Positive operators on three qubits: is AB + BA ≥ 0?

X, Y, Z are Pauli matrices, and a string is a product of them. Show that A and B are nonnegative, and decide whether AB + BA ≥ 0, as it would be for numbers.
  (a) A = 9 − 2Z₁ + 3X₁X₂ − 4X₃; B = 6 + Z₁X₃ − 4Z₃ + X₂Z₃
  (b) A = 9 − Z₁ + 3X₁X₂ + 4X₃; B = 10 − 4Z₁X₃ + 3Z₃ + 4X₂Z₃
  (c) A = 5 + Z₁ + 3X₁X₂ − X₃; B = 6 + 3Z₁X₃ + 4Z₃ − X₂Z₃
  (d) A = 6 − 4Z₁ − 3X₁X₂ − X₃; B = 9 − 2Z₁X₃ − 4Z₃ + 3X₂Z₃

Bounds are rounded outwards (lower ones down, upper ones up).

(a) A sum Σ aP of mutually anticommuting strings squares to Σ a², so it is at least −√(Σ a²). Splitting the terms into such groups,
  −2Z₁ + 3X₁X₂ ≥ −√(4 + 9) = −√13
  −4X₃ ≥ −4
and A ≥ 5 − √13 ≥ 1.39. Likewise
  Z₁X₃ − 4Z₃ ≥ −√(1 + 16) = −√17
  X₂Z₃ ≥ −1
and B ≥ 5 − √17 ≥ 0.87. If A and B commuted, that would settle it. But AB − BA = −6iY₁X₂X₃ − 32iY₃ + 8iX₂Y₃.

Anticommuting pairs drop out of the symmetric product: AB + BA = 108 − 52X₃ + 16Z₁Z₃ − 4Z₁X₂Z₃ − 32Z₁ − 24X₁X₂Z₃ + 6X₁Z₃ + 36X₁X₂ + 18Z₁X₃ − 72Z₃ + 18X₂Z₃. The question is whether M = AB + BA = 108 + 2H is nonnegative, where H = −26X₃ + 8Z₁Z₃ − 2Z₁X₂Z₃ − 16Z₁ − 12X₁X₂Z₃ + 3X₁Z₃ + 18X₁X₂ + 9Z₁X₃ − 36Z₃ + 9X₂Z₃.

Take these blocks side by side (unnormalized, with Z = 1 on ↑):
  3|↑↑⟩ − 3|↑↓⟩ + 2|↓↑⟩ − 2|↓↓⟩ on sites 1 and 2, with ⟨X₁⟩ = 12/13, ⟨Z₁⟩ = 5/13, ⟨X₂⟩ = −1, ⟨X₁X₂⟩ = −12/13, ⟨Z₁X₂⟩ = −5/13
  3|↑⟩ + |↓⟩ on site 3, with ⟨X₃⟩ = 3/5, ⟨Z₃⟩ = 4/5
A term's mean is the product of its parts' means in the blocks. This gives ⟨H⟩ = −26·(3/5) + 8·(5/13)·(4/5) − 2·(−5/13)·(4/5) − 16·(5/13) − 12·(−12/13)·(4/5) + 3·(12/13)·(4/5) + 18·(−12/13) + 9·(5/13)·(3/5) − 36·(4/5) + 9·(−1)·(4/5) = −3779/65 ≤ −58.1384. Then ⟨M⟩ = 108 + 2·(−3779/65) = −538/65 ≤ −8.2769, so the inequality is false. M's least eigenvalue (uncertified) is about −8.628.

(b) Grouping the terms,
  −Z₁ + 3X₁X₂ ≥ −√(1 + 9) = −√10
  4X₃ ≥ −4
and A ≥ 5 − √10 ≥ 1.83. Likewise
  −4Z₁X₃ + 4X₂Z₃ ≥ −√(16 + 16) = −4√2
  3Z₃ ≥ −3
and B ≥ 7 − 4√2 ≥ 1.34. But AB − BA = 24iY₁X₂X₃ − 24iY₃ − 32iX₂Y₃.

Now AB + BA = 180 + 88X₃ − 6Z₁Z₃ − 8Z₁X₂Z₃ − 52Z₁ + 18X₁X₂Z₃ + 24X₁Z₃ + 60X₁X₂ − 72Z₁X₃ + 54Z₃ + 72X₂Z₃. The question is whether M = AB + BA = 180 + 2H is nonnegative, where H = 44X₃ − 3Z₁Z₃ − 4Z₁X₂Z₃ − 26Z₁ + 9X₁X₂Z₃ + 12X₁Z₃ + 30X₁X₂ − 36Z₁X₃ + 27Z₃ + 36X₂Z₃.

Take the state:
  |↑↑↑⟩ − 4|↑↑↓⟩ + |↑↓↑⟩ − 4|↑↓↓⟩ − 2|↓↑↑⟩ + 4|↓↑↓⟩ − 2|↓↓↑⟩ + 4|↓↓↓⟩ on sites 1, 2 and 3, with ⟨Z₁⟩ = ⟨Z₁Z₃⟩ = ⟨Z₁X₂Z₃⟩ = −3/37, ⟨X₃⟩ = −24/37, ⟨Z₃⟩ = ⟨X₂Z₃⟩ = −27/37, ⟨X₁X₂⟩ = −36/37, ⟨X₁Z₃⟩ = ⟨X₁X₂Z₃⟩ = 28/37, ⟨Z₁X₃⟩ = 8/37
This gives ⟨H⟩ = 44·(−24/37) − 3·(−3/37) − 4·(−3/37) − 26·(−3/37) + 9·(28/37) + 12·(28/37) + 30·(−36/37) − 36·(8/37) + 27·(−27/37) + 36·(−27/37) = −3438/37 ≤ −92.9189. Then ⟨M⟩ = 180 + 2·(−3438/37) = −216/37 ≤ −5.8378, so the inequality is false. M's least eigenvalue is about −5.897.

(c) Grouping the terms,
  Z₁ + 3X₁X₂ ≥ −√(1 + 9) = −√10
  −X₃ ≥ −1
and A ≥ 4 − √10 ≥ 0.83. Likewise
  3Z₁X₃ + 4Z₃ ≥ −√(9 + 16) = −5
  −X₂Z₃ ≥ −1
and B ≥ 0. But AB − BA = −18iY₁X₂X₃ + 8iY₃ − 2iX₂Y₃.

Now AB + BA = 60 − 6X₃ + 8Z₁Z₃ − 2Z₁X₂Z₃ + 6Z₁ + 24X₁X₂Z₃ − 6X₁Z₃ + 36X₁X₂ + 30Z₁X₃ + 40Z₃ − 10X₂Z₃. The question is whether M = AB + BA = 60 + 2H is nonnegative, where H = −3X₃ + 4Z₁Z₃ − Z₁X₂Z₃ + 3Z₁ + 12X₁X₂Z₃ − 3X₁Z₃ + 18X₁X₂ + 15Z₁X₃ + 20Z₃ − 5X₂Z₃.

Take the state:
  |↑↑↑⟩ − |↑↓↑⟩ + 2|↓↑↑⟩ + 4|↓↑↓⟩ − 2|↓↓↑⟩ − 4|↓↓↓⟩ on sites 1, 2 and 3, with ⟨Z₁⟩ = −19/21, ⟨X₃⟩ = 16/21, ⟨Z₃⟩ = −11/21, ⟨X₁X₂⟩ = ⟨X₁X₂Z₃⟩ = −4/21, ⟨X₁Z₃⟩ = 4/21, ⟨Z₁X₃⟩ = −16/21, ⟨Z₁Z₃⟩ = 13/21, ⟨X₂Z₃⟩ = 11/21, ⟨Z₁X₂Z₃⟩ = −13/21
This gives ⟨H⟩ = −3·(16/21) + 4·(13/21) + 13/21 + 3·(−19/21) + 12·(−4/21) − 3·(4/21) + 18·(−4/21) + 15·(−16/21) + 20·(−11/21) − 5·(11/21) = −229/7 ≤ −32.7142. Then ⟨M⟩ = 60 + 2·(−229/7) = −38/7 ≤ −5.4285, so the inequality is false. M's least eigenvalue is about −5.559.

(d) Grouping the terms,
  −4Z₁ − 3X₁X₂ ≥ −√(16 + 9) = −5
  −X₃ ≥ −1
and A ≥ 0. Likewise
  −2Z₁X₃ − 4Z₃ ≥ −√(4 + 16) = −2√5
  3X₂Z₃ ≥ −3
and B ≥ 6 − 2√5 ≥ 1.52. But AB − BA = −12iY₁X₂X₃ − 8iY₃ + 6iX₂Y₃.

Now AB + BA = 108 − 2X₃ + 32Z₁Z₃ − 24Z₁X₂Z₃ − 68Z₁ + 24X₁X₂Z₃ − 18X₁Z₃ − 54X₁X₂ − 24Z₁X₃ − 48Z₃ + 36X₂Z₃. The question is whether M = AB + BA = 108 + 2H is nonnegative, where H = −X₃ + 16Z₁Z₃ − 12Z₁X₂Z₃ − 34Z₁ + 12X₁X₂Z₃ − 9X₁Z₃ − 27X₁X₂ − 12Z₁X₃ − 24Z₃ + 18X₂Z₃.

Take these blocks side by side:
  4|↑↑⟩ − 4|↑↓⟩ − |↓↑⟩ + |↓↓⟩ on sites 1 and 2, with ⟨X₁⟩ = −8/17, ⟨Z₁⟩ = 15/17, ⟨X₂⟩ = −1, ⟨X₁X₂⟩ = 8/17, ⟨Z₁X₂⟩ = −15/17
  2|↑⟩ + |↓⟩ on site 3, with ⟨X₃⟩ = 4/5, ⟨Z₃⟩ = 3/5
This gives ⟨H⟩ = −4/5 + 16·(15/17)·(3/5) − 12·(−15/17)·(3/5) − 34·(15/17) + 12·(8/17)·(3/5) − 9·(−8/17)·(3/5) − 27·(8/17) − 12·(15/17)·(4/5) − 24·(3/5) + 18·(−1)·(3/5) = −4796/85 ≤ −56.4235. Then ⟨M⟩ = 108 + 2·(−4796/85) = −412/85 ≤ −4.8470, so the inequality is false. M's least eigenvalue is about −4.987.